# Ruling out fractional charges with products of consecutive integers: 10 electrons in 8 orbitals of formaldonitrone

Formaldonitrone (CH₃NO, SMILES C=[NH+][O-]). It lies in the xy plane. Bond lengths in Å: C–N 1.29; N–O 1.24; C–H4 1.08; C–H5 1.07. We keep 10 electrons in 8 atom-centred combinations of RHF/6-31G* orbitals, and freeze the other 14. They are 1 = sp(C→H4), 2 = s(H4), 3 = sp(C→H5), 4 = s(H5), 5 = pz(C), 6 = pz(N), 7 = p(O), 8 = pz(O). Only h_pp and the Coulomb integrals (pp|qq) are kept, with the mean field of the other repulsion integrals included in h.

H = Σ h_pq E_pq + ½ Σ (pq|rs) (E_pq E_rs − δ_qr E_ps), where E_pq = a†_p↑ a_q↑ + a†_p↓ a_q↓. It is defined by these rounded integrals, in units of 10 millihartree, with h_pq = h_qp and (pq|rs) = (qp|rs) = (rs|pq). Any others are zero.
h11 = −400, h22 = −296, h33 = −396, h44 = −284, h55 = −374, h66 = −369, h77 = −391, h88 = −390
(11|11) = 82, (11|22) = 51, (11|33) = 64, (11|44) = 37, (11|55) = 60, (11|66) = 34, (11|77) = 23, (11|88) = 22, (22|22) = 82, (22|33) = 37, (22|44) = 25, (22|55) = 37, (22|66) = 24, (22|77) = 21, (22|88) = 20, (33|33) = 82, (33|44) = 51, (33|55) = 60, (33|66) = 34, (33|77) = 22, (33|88) = 21, (44|44) = 82, (44|55) = 38, (44|66) = 24, (44|77) = 16, (44|88) = 16, (55|55) = 60, (55|66) = 36, (55|77) = 23, (55|88) = 22, (66|66) = 76, (66|77) = 37, (66|88) = 38, (77|77) = 75, (77|88) = 69, (88|88) = 78

Proved bounds with decimals are rounded down, and the gaps between bounds come from the printed numbers. Means, estimates and other approximate numbers below are rounded one at a time, so a list of them can miss its exact total in the last digit, and one that shows as zero may just be small. The bounds and gains that are used to compare choices come from unrounded coefficients, so a proof with rounded ones can differ from them. Choices that are combined are tuned again together, so their gains do not simply add.

With no hopping, H depends only on the occupations n_p, which are 0, 1 or 2 and add up to 10:
H = Σ h_pp n_p + ½ Σ (pp|pp) n_p (n_p − 1) + Σ_{p<q} (pp|qq) n_p n_q.
Its lowest value E belongs to the best way of assigning whole electrons to the atoms' orbitals. Finding that is hard in general, and a lower bound that is to stay tight as a real molecule's bonds are pulled apart has to solve a problem of this type. The aim is to prove which assignment is best without listing them all.

## Letting the occupations be any real numbers

Eliminate n8 with the total, and complete the square in each of the others. The weights are all positive, and the constant that is left gives E ≥ −2090.10. All the squares vanish when every orbital has the same potential, as in electronegativity equalization, which happens at
n ≈ (1.21, 0.68, 1.13, 0.76, 1.16, 1.42, 1.97, 1.68).

## A good assignment

Rounding these so as to keep their total gives the occupations 11111122, with the energy −2078. Now try moving one electron at a time.
From 11111122, the best moves change the energy by 7 for 2 → 1, 10 for 2 → 5, 8 for 7 → 6 and 6 for 8 → 6. None of them lowers it, so E ≤ −2078.

## Using that they are integers

Any sum q of occupations, with signs, is an integer, so (q − k)(q − k − 1) ≥ 0 for every integer k. Products of any two of the n_p and 2 − n_p are nonnegative too. We may subtract positive multiples of these from H, so long as its quadratic part stays positive, and complete the squares again. A product can help only if it is negative where the bound is now reached. And if the proof is to be exact, the product must be zero for the best assignment.

So in each round we use the unrounded occupations to evaluate (q − k)(q − k − 1) for every short sum q, with the k that makes it lowest, and every product of two of the n_p and 2 − n_p. Each table below has up to ten of the negative ones, picked to favour those that are short, strongly negative, and zero for our assignment. Rounding their tuned multiples can make the quadratic part negative, so we try five choices of safety margin and number of decimals, and keep the first whose bound rounds up to the highest integer.

## Round 1

With sums of up to four occupations, there are 968 products to choose from.

| product | its value there | gain, if it alone is added (computed) |
| --- | --- | --- |
| (n1 − 1)(n1 − 2) | −0.16 | 0.4 |
| (n5 − 1)(n5 − 2) | −0.14 | 0.1 |
| (n6 − 1)(n6 − 2) | −0.24 | 4.0 |
| (n8 − 1)(n8 − 2) | −0.22 | 0.8 |
| n2 (n2 − 1) | −0.22 | 2.7 |
| n4 (n4 − 1) | −0.18 | 1.5 |
| (n2 + n4 − 1)(n2 + n4 − 2) | −0.25 | 3.1 |
| (n3 + n6 − 2)(n3 + n6 − 3) | −0.25 | 1.3 |
| (n4 + n8 − 2)(n4 + n8 − 3) | −0.25 | 1.1 |
| (n5 + n6 − 2)(n5 + n6 − 3) | −0.24 | 0.9 |

Each of these is zero for 11111122.

Tuning all the multiples together, and leaving out those that add little, subtract
3(n1 − 1)(n1 − 2) + 15(n6 − 1)(n6 − 2) + 4(n8 − 1)(n8 − 2) + 16 n2 (n2 − 1) + 14 n4 (n4 − 1) + 4(n5 + n6 − 2)(n5 + n6 − 3)
Completing the squares exactly then gives E ≥ −2080.77.

## Round 2

With the best multiples the quadratic part becomes flat in some directions, so the bound is now reached on a whole line or plane, and what matters is a product's mean over a distribution there. The distribution that the products so far can't rule out has means and variances of about
(1.01, 1.00, 1.16, 1.00, 1.05, 1.00, 1.77, 2.00) and (0.01, 0.00, 0.00, 0.00, 0.03, 0.00, 0.00, 0.00).

| product | its mean there | gain, if it alone is added (computed) |
| --- | --- | --- |
| (n3 − 1)(n3 − 2) | −0.13 | 0.2 |
| (n7 − 1)(n7 − 2) | −0.18 | 0.4 |
| (n1 + n7 − 2)(n1 + n7 − 3) | −0.15 | 0.1 |
| (n2 + n7 − 2)(n2 + n7 − 3) | −0.18 | 0.4 |
| (n2 − n7 + 1)(n2 − n7) | −0.18 | 0.3 |
| (n3 − n7 + 1)(n3 − n7) | −0.24 | 0.4 |
| (n4 + n7 − 2)(n4 + n7 − 3) | −0.18 | 0.3 |
| (n6 + n7 − 2)(n6 + n7 − 3) | −0.17 | 0.2 |
| (n7 + n8 − 3)(n7 + n8 − 4) | −0.18 | 2.6 |
| (n7 − n8 + 1)(n7 − n8) | −0.18 | 0.1 |

Each of these is zero for 11111122.

Tuning all the multiples together, and leaving out those that add little, subtract in all
2(n1 − 1)(n1 − 2) + 7(n6 − 1)(n6 − 2) + 3(n8 − 1)(n8 − 2) + 21 n2 (n2 − 1) + 16 n4 (n4 − 1) + 2(n5 + n6 − 2)(n5 + n6 − 3) + 2(n3 − 1)(n3 − 2) + 20(n7 + n8 − 3)(n7 + n8 − 4)
Completing the squares exactly then gives E ≥ −2078.27.

## Result

Every assignment has an integer energy, so the bound can be rounded up. That proves that E = −2078 exactly for this Hamiltonian, and that no assignment is better than 11111122. Letting the occupations be any real numbers made the first bound too low by about 121 millihartree.

# The same method for 10 electrons in 8 orbitals of formaldonitrone with its C–H5 bond stretched to 1.20 Å

Formaldonitrone (CH₃NO, SMILES C=[NH+][O-]), with its C–H5 bond stretched from 1.07 to 1.20 Å. It lies in the xy plane. Bond lengths in Å: C–N 1.29; N–O 1.24; C–H4 1.08. We keep 10 electrons in 8 atom-centred combinations of RHF/6-31G* orbitals, and freeze the other 14. They are 1 = sp(C→H4), 2 = s(H4), 3 = sp(C→H5), 4 = s(H5), 5 = pz(C), 6 = pz(N), 7 = p(O), 8 = pz(O). Only h_pp and the Coulomb integrals (pp|qq) are kept, with the mean field of the other repulsion integrals included in h.

H = Σ h_pq E_pq + ½ Σ (pq|rs) (E_pq E_rs − δ_qr E_ps), where E_pq = a†_p↑ a_q↑ + a†_p↓ a_q↓. It is defined by these rounded integrals, in units of 10 millihartree, with h_pq = h_qp and (pq|rs) = (qp|rs) = (rs|pq). Any others are zero.
h11 = −397, h22 = −295, h33 = −390, h44 = −276, h55 = −371, h66 = −368, h77 = −391, h88 = −390
(11|11) = 83, (11|22) = 51, (11|33) = 63, (11|44) = 35, (11|55) = 60, (11|66) = 33, (11|77) = 23, (11|88) = 22, (22|22) = 82, (22|33) = 36, (22|44) = 24, (22|55) = 37, (22|66) = 24, (22|77) = 21, (22|88) = 20, (33|33) = 80, (33|44) = 47, (33|55) = 59, (33|66) = 34, (33|77) = 22, (33|88) = 21, (44|44) = 79, (44|55) = 35, (44|66) = 23, (44|77) = 16, (44|88) = 16, (55|55) = 60, (55|66) = 36, (55|77) = 23, (55|88) = 22, (66|66) = 76, (66|77) = 37, (66|88) = 38, (77|77) = 75, (77|88) = 69, (88|88) = 78

With no hopping, H depends only on the occupations n_p, which are 0, 1 or 2 and add up to 10:
H = Σ h_pp n_p + ½ Σ (pp|pp) n_p (n_p − 1) + Σ_{p<q} (pp|qq) n_p n_q.
Its lowest value E belongs to the best way of assigning whole electrons to the atoms' orbitals.

## Letting the occupations be any real numbers

Eliminate n8 with the total, and complete the square in each of the others. The weights are all positive, and the constant that is left gives E ≥ −2082.64. All the squares vanish when every orbital has the same potential, as in electronegativity equalization, which happens at
n ≈ (1.21, 0.68, 1.12, 0.84, 1.10, 1.43, 1.96, 1.66).

## A good assignment

Rounding these so as to keep their total gives the occupations 11111122, with the energy −2071. Now try moving one electron at a time.
From 11111122, the best moves change the energy by 8 for 2 → 1, 10 for 2 → 5, 7 for 7 → 6 and 5 for 8 → 6. None of them lowers it, so E ≤ −2071.

## Round 1

With sums of up to four occupations, there are 968 products to choose from.

| product | its value there | gain, if it alone is added (computed) |
| --- | --- | --- |
| (n1 − 1)(n1 − 2) | −0.16 | 0.4 |
| (n6 − 1)(n6 − 2) | −0.24 | 4.2 |
| (n8 − 1)(n8 − 2) | −0.22 | 0.8 |
| n2 (n2 − 1) | −0.22 | 2.7 |
| n4 (n4 − 1) | −0.14 | 0.7 |
| (n2 + n4 − 1)(n2 + n4 − 2) | −0.25 | 3.7 |
| (n3 + n6 − 2)(n3 + n6 − 3) | −0.25 | 1.3 |
| (n4 + n8 − 2)(n4 + n8 − 3) | −0.25 | 1.5 |
| (n5 + n6 − 2)(n5 + n6 − 3) | −0.25 | 1.2 |
| (n6 + n7 − 3)(n6 + n7 − 4) | −0.24 | 0.8 |

Each of these is zero for 11111122.

Tuning all the multiples together, and leaving out those that add little, subtract
13(n6 − 1)(n6 − 2) + 4(n8 − 1)(n8 − 2) + 17 n2 (n2 − 1) + 8 n4 (n4 − 1) + 3(n3 + n6 − 2)(n3 + n6 − 3) + 4(n5 + n6 − 2)(n5 + n6 − 3)
Completing the squares exactly then gives E ≥ −2073.94.

## Round 2

With the best multiples the quadratic part becomes flat in some directions, so the bound is now reached on a whole line or plane, and what matters is a product's mean over a distribution there. The distribution that the products so far can't rule out has means and variances of about
(1.14, 1.00, 1.05, 1.00, 1.05, 1.00, 1.76, 2.00) and (0.00, 0.00, 0.03, 0.00, 0.07, 0.00, 0.00, 0.00).

| product | its mean there | gain, if it alone is added (computed) |
| --- | --- | --- |
| (n1 − 1)(n1 − 2) | −0.12 | 0.1 |
| (n7 − 1)(n7 − 2) | −0.18 | 0.4 |
| (n1 − n7 + 1)(n1 − n7) | −0.24 | 0.4 |
| (n2 + n7 − 2)(n2 + n7 − 3) | −0.18 | 0.3 |
| (n2 − n7 + 1)(n2 − n7) | −0.18 | 0.3 |
| (n4 + n7 − 2)(n4 + n7 − 3) | −0.18 | 0.4 |
| (n6 + n7 − 2)(n6 + n7 − 3) | −0.18 | 0.2 |
| (n6 − n7 + 1)(n6 − n7) | −0.18 | 0.3 |
| (n7 + n8 − 3)(n7 + n8 − 4) | −0.18 | 2.8 |
| (n7 − n8 + 1)(n7 − n8) | −0.18 | 0.1 |

Each of these is zero for 11111122.

Tuning all the multiples together, and leaving out those that add little, subtract in all
5(n6 − 1)(n6 − 2) + 3(n8 − 1)(n8 − 2) + 20 n2 (n2 − 1) + 13 n4 (n4 − 1) + 3(n3 + n6 − 2)(n3 + n6 − 3) + 2(n5 + n6 − 2)(n5 + n6 − 3) + 2(n1 − 1)(n1 − 2) + 21(n7 + n8 − 3)(n7 + n8 − 4)
Completing the squares exactly then gives E ≥ −2071.79.

## Result

Every assignment has an integer energy, so the bound can be rounded up. That proves that E = −2071 exactly for this Hamiltonian, and that no assignment is better than 11111122. Letting the occupations be any real numbers made the first bound too low by about 116 millihartree.

# The same method for 10 electrons in 8 orbitals of formaldonitrone with its C–H5 bond stretched to 1.40 Å

Formaldonitrone (CH₃NO, SMILES C=[NH+][O-]), with its C–H5 bond stretched from 1.07 to 1.40 Å. It lies in the xy plane. Bond lengths in Å: C–N 1.29; N–O 1.24; C–H4 1.08. We keep 10 electrons in 8 atom-centred combinations of RHF/6-31G* orbitals, and freeze the other 14. They are 1 = sp(C→H4), 2 = s(H4), 3 = sp(C→H5), 4 = s(H5), 5 = pz(C), 6 = pz(N), 7 = p(O), 8 = pz(O). Only h_pp and the Coulomb integrals (pp|qq) are kept, with the mean field of the other repulsion integrals included in h.

H = Σ h_pq E_pq + ½ Σ (pq|rs) (E_pq E_rs − δ_qr E_ps), where E_pq = a†_p↑ a_q↑ + a†_p↓ a_q↓. It is defined by these rounded integrals, in units of 10 millihartree, with h_pq = h_qp and (pq|rs) = (qp|rs) = (rs|pq). Any others are zero.
h11 = −393, h22 = −293, h33 = −380, h44 = −263, h55 = −367, h66 = −367, h77 = −390, h88 = −389
(11|11) = 83, (11|22) = 51, (11|33) = 61, (11|44) = 32, (11|55) = 61, (11|66) = 33, (11|77) = 23, (11|88) = 22, (22|22) = 82, (22|33) = 36, (22|44) = 23, (22|55) = 38, (22|66) = 24, (22|77) = 21, (22|88) = 20, (33|33) = 76, (33|44) = 43, (33|55) = 58, (33|66) = 33, (33|77) = 21, (33|88) = 21, (44|44) = 75, (44|55) = 32, (44|66) = 22, (44|77) = 15, (44|88) = 15, (55|55) = 60, (55|66) = 36, (55|77) = 23, (55|88) = 22, (66|66) = 76, (66|77) = 37, (66|88) = 38, (77|77) = 75, (77|88) = 69, (88|88) = 78

With no hopping, H depends only on the occupations n_p, which are 0, 1 or 2 and add up to 10:
H = Σ h_pp n_p + ½ Σ (pp|pp) n_p (n_p − 1) + Σ_{p<q} (pp|qq) n_p n_q.
Its lowest value E belongs to the best way of assigning whole electrons to the atoms' orbitals.

## Letting the occupations be any real numbers

Eliminate n8 with the total, and complete the square in each of the others. The weights are all positive, and the constant that is left gives E ≥ −2065.94. All the squares vanish when every orbital has the same potential, as in electronegativity equalization, which happens at
n ≈ (1.32, 0.64, 1.32, 0.91, 0.71, 1.48, 2.06, 1.56).

## A good assignment

Rounding these so as to keep their total gives the occupations 11111122, with the energy −2053. Now try moving one electron at a time.
From 11111122, the best moves change the energy by 6 for 2 → 1, 5 for 5 → 3, 7 for 7 → 6 and 4 for 8 → 6. None of them lowers it, so E ≤ −2053.

## Round 1

With sums of up to four occupations, there are 968 products to choose from.

| product | its value there | gain, if it alone is added (computed) |
| --- | --- | --- |
| (n1 − 1)(n1 − 2) | −0.22 | 0.9 |
| (n3 − 1)(n3 − 2) | −0.22 | 0.9 |
| (n6 − 1)(n6 − 2) | −0.25 | 5.2 |
| (n8 − 1)(n8 − 2) | −0.25 | 1.4 |
| n2 (n2 − 1) | −0.23 | 3.4 |
| n5 (n5 − 1) | −0.21 | 0.4 |
| (n2 + n4 − 1)(n2 + n4 − 2) | −0.25 | 3.3 |
| (n4 + n6 − 2)(n4 + n6 − 3) | −0.24 | 2.1 |
| (n4 + n8 − 2)(n4 + n8 − 3) | −0.25 | 1.3 |
| (n6 + n7 − 3)(n6 + n7 − 4) | −0.25 | 1.2 |

Each of these is zero for 11111122.

Tuning all the multiples together, and leaving out those that add little, subtract
5.5(n3 − 1)(n3 − 2) + 19(n6 − 1)(n6 − 2) + 4.7(n8 − 1)(n8 − 2) + 19.2 n2 (n2 − 1)
Completing the squares exactly then gives E ≥ −2055.97.

## Round 2

With the best multiples, the squares now vanish at n ≈ (1.06, 1.00, 1.00, 0.95, 1.23, 1.00, 1.76, 2.00).

| product | its value there | gain, if it alone is added (computed) |
| --- | --- | --- |
| (n5 − 1)(n5 − 2) | −0.18 | 0.2 |
| (n7 − 1)(n7 − 2) | −0.18 | 0.3 |
| (n1 + n5 − 2)(n1 + n5 − 3) | −0.21 | 0.3 |
| (n1 − n7 + 1)(n1 − n7) | −0.21 | 0.3 |
| (n2 + n7 − 2)(n2 + n7 − 3) | −0.18 | 0.2 |
| (n3 + n7 − 2)(n3 + n7 − 3) | −0.18 | 0.1 |
| (n4 + n7 − 2)(n4 + n7 − 3) | −0.21 | 0.3 |
| (n5 − n7 + 1)(n5 − n7) | −0.25 | 0.2 |
| (n6 + n7 − 2)(n6 + n7 − 3) | −0.18 | 0.1 |
| (n7 + n8 − 3)(n7 + n8 − 4) | −0.18 | 2.4 |

Each of these is zero for 11111122.

Tuning all the multiples together, and leaving out those that add little, subtract in all
6(n3 − 1)(n3 − 2) + 12(n6 − 1)(n6 − 2) + 5(n8 − 1)(n8 − 2) + 22 n2 (n2 − 1) + (n4 + n7 − 2)(n4 + n7 − 3) + 17(n7 + n8 − 3)(n7 + n8 − 4)
Completing the squares exactly then gives E ≥ −2053.94.

## Result

Every assignment has an integer energy, so the bound can be rounded up. That proves that E = −2053 exactly for this Hamiltonian, and that no assignment is better than 11111122. Letting the occupations be any real numbers made the first bound too low by about 129 millihartree.